Boundary terms in a cluster bound for the Kondo lattice model on the two-leg ladder with flux π at n = 1

Spin-½ electrons move on an infinite one-dimensional lattice with sites A and B in each cell. Each site i also has a localized spin ½, labelled i′. Each cell's bonds, with the far end's cell offset in brackets, are of two types:
  α: A–A(1), with t = 1; B–B(1), with t = −1
  β (rungs): A–B, with t = 1
Each site has three bonds.

  H = −Σ_bonds t T_ij + Σ_sites J_K S_i·S_i′,

with T_ij = Σ_σ (c†_iσ c_jσ + h.c.) and S_i the spin at i. Here J_K = 3. There is n = 1 electron per site, and e is the ground-state energy per site.

Take the cluster A0 B0 A1, with sites numbered 1 to 3 in that order. Sites are named by position, so B1 is site B of cell 1. Which equalities between the means of equivalent operators raise its lower bound on e most, starting from equal weights?

Bounds are rounded outwards (lower ones down, upper ones up). Gaps and percentages come from the printed numbers.

Averaging a ground state over the lattice's symmetries keeps its energy and gives equivalent terms equal means. All sites are equivalent. Symmetries may change signs of c, so within a type a hopping on a bond of opposite t counts with a minus sign. So if a cluster operator h has the same total coefficient, for each type of term, as one cell of H, then 2e = ⟨h⟩, which is at least the lowest level λ of h over all sectors of particle number and Sᶻ. Particle–hole symmetry makes a chemical potential unnecessary. A cluster's means refer to the lowest state of h, or to a mixture if there are several. The cluster has the bonds α 13, β 12. Equal weights give
  h = −2 T_13 − T_12 + 2(S_1·S_1′ + S_2·S_2′ + S_3·S_3′),
and e ≥ −3.1947. The largest sector has 56 states. Some of the means that should agree are (uncertified)
  S_1·S_1′ −0.336, S_2·S_2′ −0.689, S_3·S_3′ −0.376.

Upper bounds come from trial states. Uncorrelated sites, filled at random so as to minimize just the on-site terms, have energy −2.25. A Fermi sea among frozen local spins (hardly any net spin) gives e ≤ −1.8470. Matrix-product states of bond dimension 16, 40 and 100 give e ≤ −2.5724, −2.5962 and −2.5985. A gap is the distance from a lower bound to −2.5985, relative to the energy −2.25 + 2.5985 = 0.3485 gained over the uncorrelated sites.

If operators F and G are equivalent in the lattice, a multiple of F − G may be added to h, and the best one forces ⟨F⟩ = ⟨G⟩. The sign changes can also make a mean vanish. Such operators are left out here, although forcing them to zero may gain more than any of these relations. We write q_i = n_i − 1, X_ij = Σ_σ (c†_iσ c_jσ + h.c.)(n_i,−σ − ½) and S_ij = ½ c†_i σ c_j + h.c. (σ being the Pauli matrices). For the five types of operator whose means disagree most, among simple ones on up to three orbitals, imposing just the most violated relation gives
  S_1·S_1′ − S_2·S_2′, with mean 0.353: e ≥ −2.9433;
  S_2′·S_23 + S_3′·S_23, with mean 0.338: e ≥ −3.0681;
  q_1² − q_2², with mean 0.292: e ≥ −3.0119;
  q_2² S_1·S_1′ − q_1² S_2·S_2′, with mean 0.237: e ≥ −2.9821;
  X_23 + X_32, with mean 0.207: e ≥ −3.1093.
Each step below makes such trials and keeps the best, reoptimizing all coefficients. An arrow is a translation, and ~ another symmetry.
step | F | G | their sites | ⟨F⟩, ⟨G⟩ before | both after | lower bound | its rise as a share of the starting gap
1 | S_1·S_1′ | S_2·S_2′ | A0 ~ B0 | −0.336, −0.689 | −0.470 | −2.9433 | 42%
2 | S_2′·S_23 | −S_3′·S_23 | B0 A1 ~ A1 B0 | 0.081, −0.215 | 0.052 | −2.8926 | 8.5%
3 | q_1² | q_2² | A0 ~ B0 | 0.240, 0.081 | 0.240 | −2.8922 | 0.1%
4 | −X_32 | X_23 | A1 B0 ~ B0 A1 | 0.030, 0.015 | 0.027 | −2.8919 | 0.1%

Steps 2, 3 and 4 bring in operators that h did not contain. Rounded to three decimals, the final certificate adds to h
  1.49(S_1·S_1′ − S_2·S_2′) + 0.744(S_2′·S_23 + S_3′·S_23) + 0.095(q_1² − q_2²) + 0.089(−X_32 − X_23).
With 0, 1, 2, … electrons the lowest levels are about 0.00, −4.10, −5.784, −5.784, −5.784, −4.10, 0.00. The proved minimum gives e ≥ −5.7838/2 = −2.8919.

Optimizing the weights of H's terms imposes 2 relations and gives −2.9059. Whole families (on any orbitals, primed or not) add to that:
family | more relations | lower bound | share of that gap closed
+ S_k·S_ij | 1 | −2.8924 | 4.4%
+ q_k² S_i·S_j | 9 | −2.8976 | 2.7%
+ S_i·S_j | 3 | −2.8993 | 2.1%
+ q_i² | 2 | −2.9035 | 0.8%
+ X_ij | 1 | −2.9039 | 0.7%
+ the families on up to two orbitals together | 6 | −2.8979 | 2.6%
+ the families on up to three orbitals together | 16 | −2.8909 | 4.9%
The single families' largest mismatches at the optimized weights are S_2′·S_23 0.220 against −S_3′·S_23 0.041; q_2² S_1·S_1′ −0.003 against q_1² S_2·S_2′ −0.107; S_1′·S_2 0.091 against S_1·S_2′ 0.035; q_1² 0.244 against q_2² 0.071; X_23 0.162 against −X_32 −0.021.
The last row took 0.1 s from a warm start, and the four chosen relations reach 99.7% of its gain over their starting point.

The gap 0.2924 of the best bound splits among the terms of H by the difference of their uncertified means (each T as on the first bond of its type):
term | coefficient per site | mean in the bound | in the best trial state | part of the gap
S_i·S_i′ | 3 | −0.5066 | −0.6262 | −0.359
T_ij on α bonds | −1 | 1.1240 | 0.4731 | 0.651
T_ij on β bonds | −0.5 | 0.4940 | 0.4941 | −0.00005

Result: −2.8909 ≤ e ≤ −2.5985, a gap of 84%. The lower bound comes from adding the families on up to three orbitals together, by a separate certificate that is not shown.